Charge transfer with four strictly correlated electrons on 10 sites of a triangular lattice

A finite lattice model has four electrons, at most one per site. Along two unit vectors at 60°, the sites are A (1,0), B (2,0), C (3,0), D (1,1), E (2,1), F (3,1), G (0,2), H (1,2), J (2,2), K (0,3):

  A B C
   D E F
  G H J
   K

The Coulomb pair energy 120/r is rounded to w = 120, 69, 60, 45, 40 at squared distances r² = 1, 3, 4, 7, 9. For 0 ≤ x ≤ 0.7 the mean occupations are ρ = A 0.7 − x, B 0.1 + x, C 0.2 + x, D 0.2, E 0.4, F 0.7 − x, G x, H 0.5, J 0.7 − x, K 0.5. A plan is a mixture of configurations (lists of occupied sites) with these means, and V(x) is the least mean repulsion of any plan.

The pair energies are
    B   C   D   E   F   G   H   J   K
A 120  60 120  69  45  69  60  45  45
B     120 120 120  69  60  69  60  45
C          69 120 120  45  60  69  40
D             120  60 120 120  69  69
E                 120  69 120 120  60
F                      45  69 120  45
G                         120  60 120
H                             120 120
J                                  69

Lower bounds. For a potential u on the sites, let c be the least of repulsion minus summed u over the 210 configurations. Averaging over a plan gives V(x) ≥ c + Σ u_i ρ_i(x), a line of slope u_B + u_C + u_G − u_A − u_F − u_J. Each u below is optimal at the stated x, and a configuration that attains c is in brackets.
1. At x = 0, u = (15, 63, 21, 85, 114, 66, 6, 99, 90, 0) has c = 432 − 243 = 189 (ABFH) and Σuρ = 242.3 − 81x, so V ≥ 431.3 − 81x.
2. At x = 0.7, u = (0, 111, 91, 84, 135, 45, 60, 84, 24, 40) has c = 394 − 266 = 128 (ACEK) and Σuρ = 210.4 + 193x, so V ≥ 338.4 + 193x.
3. Lines 1 and 2 cross at x ≈ 0.34, where u = (15, 81, 39, 81, 128, 29, 15, 95, 53, 0) has c = 432 − 220 = 212 (ABFH) and Σuρ = 198.7 + 38x, so V ≥ 410.7 + 38x.
4. Lines 1 and 3 cross at x ≈ 0.17, where u = (15, 81, 39, 85, 132, 57, 15, 99, 81, 0) has c = 432 − 252 = 180 (ABFH) and Σuρ = 242.3 − 18x, so V ≥ 422.3 − 18x.
5. Lines 2 and 3 cross at x ≈ 0.47, where u = (7, 100, 53, 91, 128, 11, 20, 95, 35, 0) has c = 489 − 283 = 206 (ACEH) and Σuρ = 174.6 + 120x, so V ≥ 380.6 + 120x.
6. Lines 1 and 4 cross at x ≈ 0.14, where u = (15, 54, 12, 85, 105, 57, 15, 99, 81, 0) has c = 432 − 225 = 207 (ABFH) and Σuρ = 223.4 − 72x, so V ≥ 430.4 − 72x.
7. Lines 3 and 4 cross at x ≈ 0.21, where u = (15, 81, 39, 85, 132, 33, 15, 99, 57, 0) has c = 432 − 228 = 204 (ABFH) and Σuρ = 208.7 + 30x, so V ≥ 412.7 + 30x.
8. Lines 3 and 5 cross at x ≈ 0.37, where u = (9, 84, 37, 75, 117, 0, 22, 102, 42, 7) has c = 489 − 265 = 224 (ACEH) and Σuρ = 167.8 + 92x, so V ≥ 391.8 + 92x.
9. Lines 2 and 5 cross at x ≈ 0.58, where u = (0, 93, 46, 84, 121, 4, 33, 88, 28, 13) has c = 394 − 180 = 214 (ACEK) and Σuρ = 156.6 + 140x, so V ≥ 370.6 + 140x.
10. Lines 2 and 9 cross at x ≈ 0.61, where u = (0, 107, 87, 84, 135, 45, 60, 88, 28, 40) has c = 394 − 262 = 132 (ACEK) and Σuρ = 214 + 181x, so V ≥ 346 + 181x.

Upper bounds. At both ends, and wherever the highest line changes, a plan attains it:
x = 0: 0.3 AFHJ + 0.2 AEFK + 0.2 CDJK + 0.1 AEFH + 0.1 AEJK + 0.1 BFHJ costs 0.3·459 + 0.2·384 + 0.2·385 + 0.1·483 + 0.1·408 + 0.1·507 = 431.3.
Lines 1 and 6, x = 0.9/9 = 0.1: 0.2 AEFH + 0.2 CDJK + 0.1 ACHJ + 0.1 AEFK + 0.1 AEJK + 0.1 AFHJ + 0.1 BFGJ + 0.1 BFHK costs 0.2·483 + 0.2·385 + 0.1·414 + 0.1·384 + 0.1·408 + 0.1·459 + 0.1·414 + 0.1·417 = 423.2.
Lines 6 and 4, x = 8.1/54 = 0.15: 0.2 AEFH + 0.2 CDJK + 0.15 ACHJ + 0.1 AEFK + 0.1 AEJK + 0.1 BFGJ + 0.1 BFHK + 0.05 BFGH costs 0.2·483 + 0.2·385 + 0.15·414 + 0.1·384 + 0.1·408 + 0.1·414 + 0.1·417 + 0.05·432 = 419.6.
Lines 4 and 7, x = 9.6/48 = 0.2: 0.2 ACHJ + 0.2 AEFK + 0.2 CDJK + 0.1 AEFH + 0.1 BEGJ + 0.1 BFGH + 0.1 BFHK costs 0.2·414 + 0.2·384 + 0.2·385 + 0.1·483 + 0.1·489 + 0.1·432 + 0.1·417 = 418.7.
Lines 7 and 3, x = 2/8 = 0.25: 0.2 AEFK + 0.2 CDJK + 0.15 ACHJ + 0.15 BFGH + 0.1 ACEH + 0.1 BEGJ + 0.1 BFHK costs 0.2·384 + 0.2·385 + 0.15·414 + 0.15·432 + 0.1·489 + 0.1·489 + 0.1·417 = 420.2.
Lines 3 and 8, x = 18.9/54 = 0.35: 0.25 BFGH + 0.2 ACEK + 0.2 CDJK + 0.1 ACEH + 0.1 BEGJ + 0.1 BFHK + 0.05 ACHJ costs 0.25·432 + 0.2·394 + 0.2·385 + 0.1·489 + 0.1·489 + 0.1·417 + 0.05·414 = 424.
Lines 8 and 5, x = 11.2/28 = 0.4: 0.3 BFGH + 0.2 ACEK + 0.2 CDJK + 0.1 ACEH + 0.1 BCHK + 0.1 BEGJ costs 0.3·432 + 0.2·394 + 0.2·385 + 0.1·489 + 0.1·454 + 0.1·489 = 428.6.
Lines 5 and 9, x = 10/20 = 0.5: 0.2 ACEK + 0.2 BCGH + 0.2 BFGH + 0.1 BCHK + 0.1 BEGJ + 0.1 CDEK + 0.1 CDJK costs 0.2·394 + 0.2·474 + 0.2·432 + 0.1·454 + 0.1·489 + 0.1·478 + 0.1·385 = 440.6.
Lines 9 and 10, x = 24.6/41 = 0.6: 0.3 BCGH + 0.2 CDEK + 0.1 ACEK + 0.1 BCGJ + 0.1 BCHK + 0.1 BEGK + 0.1 BFGH costs 0.3·474 + 0.2·478 + 0.1·394 + 0.1·414 + 0.1·454 + 0.1·474 + 0.1·432 = 454.6.
Lines 10 and 2, x = 7.6/12 = 19/30: 13/30 BCGH + 1/6 CDEK + 0.1 BEGK + 1/15 ACEK + 1/15 BCGJ + 1/15 BCHK + 1/30 BDFK + 1/30 BEFK + 1/30 CEGK costs (13/30)·474 + (1/6)·478 + 0.1·474 + (1/15)·394 + (1/15)·414 + (1/15)·454 + (1/30)·408 + (1/30)·459 + (1/30)·454 = 13819/30.
x = 0.7: 0.5 BCGH + 0.2 CDEK + 0.1 BCEK + 0.1 BCGK + 0.1 BEGK costs 0.5·474 + 0.2·478 + 0.1·505 + 0.1·430 + 0.1·474 = 473.5.
Mixing neighbouring plans attains it in between, so V is exact throughout. Its greatest sag below its end-to-end chord is 28.4, and relative to that the largest gap was 70% with 2 lines, 29% with 3 or 4, 5.5% with 5 to 8 and 1.1% with 9.

At a kink two potentials are optimal, so their difference stops a combination of counts n from fluctuating:
x | slope | in every optimal plan
0.1 | −81 → −72 | 2n(G) + n(ADHK) = 2
0.15 | −72 → −18 | n(BCE) = 1
0.2 | −18 → 30 | n(FJ) = 1
0.25 | 30 → 38 | n(ABCGK) = 2
0.35 | 38 → 92 | 36n(F) + 18n(EJ) + 13n(AD) + 9n(C) + 4n(B) = 40, and also n(BC) = 1
0.4 | 92 → 120 | 23n(BCD) + 18n(EF) + 5n(AG) = 46, and also n(ABCDG) = 2
0.5 | 120 → 140 | n(GK) = 1
0.6 | 140 → 181 | 41n(CF) + 27n(GK) + 14n(BE) = 82, and also n(BCEF) = 2
19/30 | 181 → 193 | n(BC) − n(HJ) = 1
For any bias b between −72 and −18, V(x) − bx is least at x = 0.15.